Local energies for hard-core bosons on a wheel with six spokes

The bonds ⟨ij⟩ are 1–2, 1–6, 1–7, 2–3, 2–7, 3–4, 3–7, 4–5, 4–7, 5–6, 5–7, 6–7. N bosons, at most one to a site, have H = Σ [V nᵢnⱼ − t(bᵢ†bⱼ + bⱼ†bᵢ)]. Enclose the lowest eigenvalue E₀ for
  (a) N = 3; t = 1; V = 3 on 1–2, 1–6, 2–3, 3–4, 4–5, 5–6 and −4 elsewhere
  (b) N = 3; t = 2; V = 3
  (c) N = 3; t = 3; V = −4

Bounds are rounded outwards (lower ones down, upper ones up). Percentages come from the rounded numbers as printed.

(a) No off-diagonal element is positive, so by Perron–Frobenius some ground state is nonnegative and has every symmetry. Up to the site permutations (1 2 3 4 5 6) and (1 3)(4 6), the amplitudes (with their weights) are ψ₁ on 1110000 (6), ψ₂ on 1101000 (12), ψ₃ on 1100001 (6), ψ₄ on 1010100 (2), ψ₅ on 1010001 (6), ψ₆ on 1001001 (3). The weight w counts the configurations that share an amplitude. H is symmetric for the squared norm Σ wψ², and ⟨H⟩ = Σ wψ(Hψ)/Σ wψ². On the amplitudes, H acts as
  (Hψ)₁ = 6ψ₁ − 2ψ₂ − 2ψ₃ − ψ₅
  (Hψ)₂ = −ψ₁ + ψ₂ − ψ₃ − ψ₄ − ψ₅ − ψ₆
  (Hψ)₃ = −2ψ₁ − 2ψ₂ − 5ψ₃ − 2ψ₅
  (Hψ)₄ = −6ψ₂ − 3ψ₅
  (Hψ)₅ = −ψ₁ − 2ψ₂ − 2ψ₃ − ψ₄ − 8ψ₅ − 2ψ₆
  (Hψ)₆ = −4ψ₂ − 4ψ₅ − 8ψ₆
The row sums are 1, −4, −11, −9, −16, −16, so E₀ ≥ −16 (Gershgorin).

For any positive ψ, the lowest level is a weighted average of the entry-by-entry ratios Hψ/ψ, as the overlap of ψ with that nonnegative ground state shows. So the least ratio is a lower bound (Barta), while ⟨H⟩ is an upper bound. ψ = (1, 1, 2, 2, 4, 4) gives Hψ = (−4, −12, −22, −18, −49, −52), with ratios −4, −12, −11, −9, −12.25, −13. The least gives E₀ ≥ −13, and ⟨H⟩ = (−24 − 144 − 264 − 72 − 1176 − 624)/(6 + 12 + 24 + 8 + 96 + 48) = −1152/97 ≤ −11.8762.

ψ = (2, 4, 6, 6, 15, 18) gives Hψ = (−23, −43, −72, −69, −184, −220), with ratios of about −11.5, −10.75, −12, −11.5, −12.27, −12.22. The least gives E₀ ≥ −184/15 ≥ −12.2667, and ⟨H⟩ = (−276 − 2064 − 2592 − 828 − 16560 − 11880)/(24 + 192 + 216 + 72 + 1350 + 972) = −1900/157 ≤ −12.1019.

ψ = (9, 17, 28, 27, 72, 86) gives Hψ = (−108, −205, −336, −318, −874, −1044), with ratios of about −12, −12.06, −12, −11.78, −12.14, −12.14. The least gives E₀ ≥ −522/43 ≥ −12.1396, and ⟨H⟩ = (−5832 − 41820 − 56448 − 17172 − 377568 − 269352)/(486 + 3468 + 4704 + 1458 + 31104 + 22188) ≤ −12.1150.

Hence −12.1396 ≤ E₀ ≤ −12.1150, a gap of 0.60% of the trial energy's depth below the best unsymmetrized configuration (at −8). Numerically (uncertified) E₀ ≈ −12.1155, so the lower bound has 98% of the slack.

(b) Now
  (Hψ)₁ = 6ψ₁ − 4ψ₂ − 4ψ₃ − 2ψ₅
  (Hψ)₂ = −2ψ₁ − ψ₂ − 2ψ₃ − 2ψ₄ − 2ψ₅ − 2ψ₆
  (Hψ)₃ = −4ψ₁ − 4ψ₂ + 9ψ₃ − 4ψ₅
  (Hψ)₄ = −12ψ₂ − 6ψ₅
  (Hψ)₅ = −2ψ₁ − 4ψ₂ − 4ψ₃ − 2ψ₄ + 6ψ₅ − 4ψ₆
  (Hψ)₆ = −8ψ₂ − 8ψ₅ + 6ψ₆
The row sums are −4, −11, −3, −18, −10, −10, so E₀ ≥ −18.

ψ = (1, 2, 1, 4, 2, 2) gives Hψ = (−10, −22, −11, −36, −18, −20), with ratios −10, −11, −11, −9, −9, −10. The least gives E₀ ≥ −11, and ⟨H⟩ = (−60 − 528 − 66 − 288 − 216 − 120)/(6 + 48 + 6 + 32 + 24 + 12) = −639/64 ≤ −9.9843.

ψ = (5, 10, 5, 17, 9, 10) gives Hψ = (−48, −102, −51, −174, −90, −92), with ratios of about −9.6, −10.2, −10.2, −10.24, −10, −9.2. The least gives E₀ ≥ −174/17 ≥ −10.2353, and ⟨H⟩ = (−1440 − 12240 − 1530 − 5916 − 4860 − 2760)/(150 + 1200 + 150 + 578 + 486 + 300) ≤ −10.0370.

ψ = (9, 18, 9, 31, 16, 17) gives Hψ = (−86, −182, −91, −312, −160, −170), with ratios of about −9.56, −10.11, −10.11, −10.06, −10, −10. The least gives E₀ ≥ −91/9 ≥ −10.1112, and ⟨H⟩ = (−4644 − 39312 − 4914 − 19344 − 15360 − 8670)/(486 + 3888 + 486 + 1922 + 1536 + 867) ≤ −10.0428.

Hence −10.1112 ≤ E₀ ≤ −10.0428, a gap of 0.68% of the trial energy's depth below the best unsymmetrized configuration (at 0). Numerically E₀ ≈ −10.0438, so the lower bound has 99% of the slack.

(c) Now
  (Hψ)₁ = −8ψ₁ − 6ψ₂ − 6ψ₃ − 3ψ₅
  (Hψ)₂ = −3ψ₁ − 10ψ₂ − 3ψ₃ − 3ψ₄ − 3ψ₅ − 3ψ₆
  (Hψ)₃ = −6ψ₁ − 6ψ₂ − 12ψ₃ − 6ψ₅
  (Hψ)₄ = −18ψ₂ − 9ψ₅
  (Hψ)₅ = −3ψ₁ − 6ψ₂ − 6ψ₃ − 3ψ₄ − 8ψ₅ − 6ψ₆
  (Hψ)₆ = −12ψ₂ − 12ψ₅ − 8ψ₆
The row sums are −23, −25, −30, −27, −32, −32, so E₀ ≥ −32.

ψ = (4, 4, 5, 5, 6, 6) gives Hψ = (−104, −118, −144, −126, −165, −168), with ratios −26, −29.5, −28.8, −25.2, −27.5, −28. The least gives E₀ ≥ −59/2 = −29.5, and ⟨H⟩ = (−2496 − 5664 − 4320 − 1260 − 5940 − 3024)/(96 + 192 + 150 + 50 + 216 + 108) = −5676/203 ≤ −27.9605.

ψ = (12, 13, 16, 14, 18, 19) gives Hψ = (−324, −367, −450, −396, −510, −524), with ratios of about −27, −28.23, −28.125, −28.29, −28.33, −27.58. The least gives E₀ ≥ −85/3 ≥ −28.3334, and ⟨H⟩ = (−23328 − 57252 − 43200 − 11088 − 55080 − 29868)/(864 + 2028 + 1536 + 392 + 1944 + 1083) ≤ −28.0127.

ψ = (43, 49, 60, 54, 68, 70) gives Hψ = (−1202, −1375, −1680, −1494, −1909, −1964), with ratios of about −27.95, −28.06, −28, −27.67, −28.07, −28.06. The least gives E₀ ≥ −1909/68 ≥ −28.0736, and ⟨H⟩ = (−310116 − 808500 − 604800 − 161352 − 778872 − 412440)/(11094 + 28812 + 21600 + 5832 + 27744 + 14700) ≤ −28.0198.

Hence −28.0736 ≤ E₀ ≤ −28.0198, a gap of 0.34% of the trial energy's depth below the best unsymmetrized configuration (at −12). Numerically E₀ ≈ −28.0202, so the lower bound has over 99% of the slack.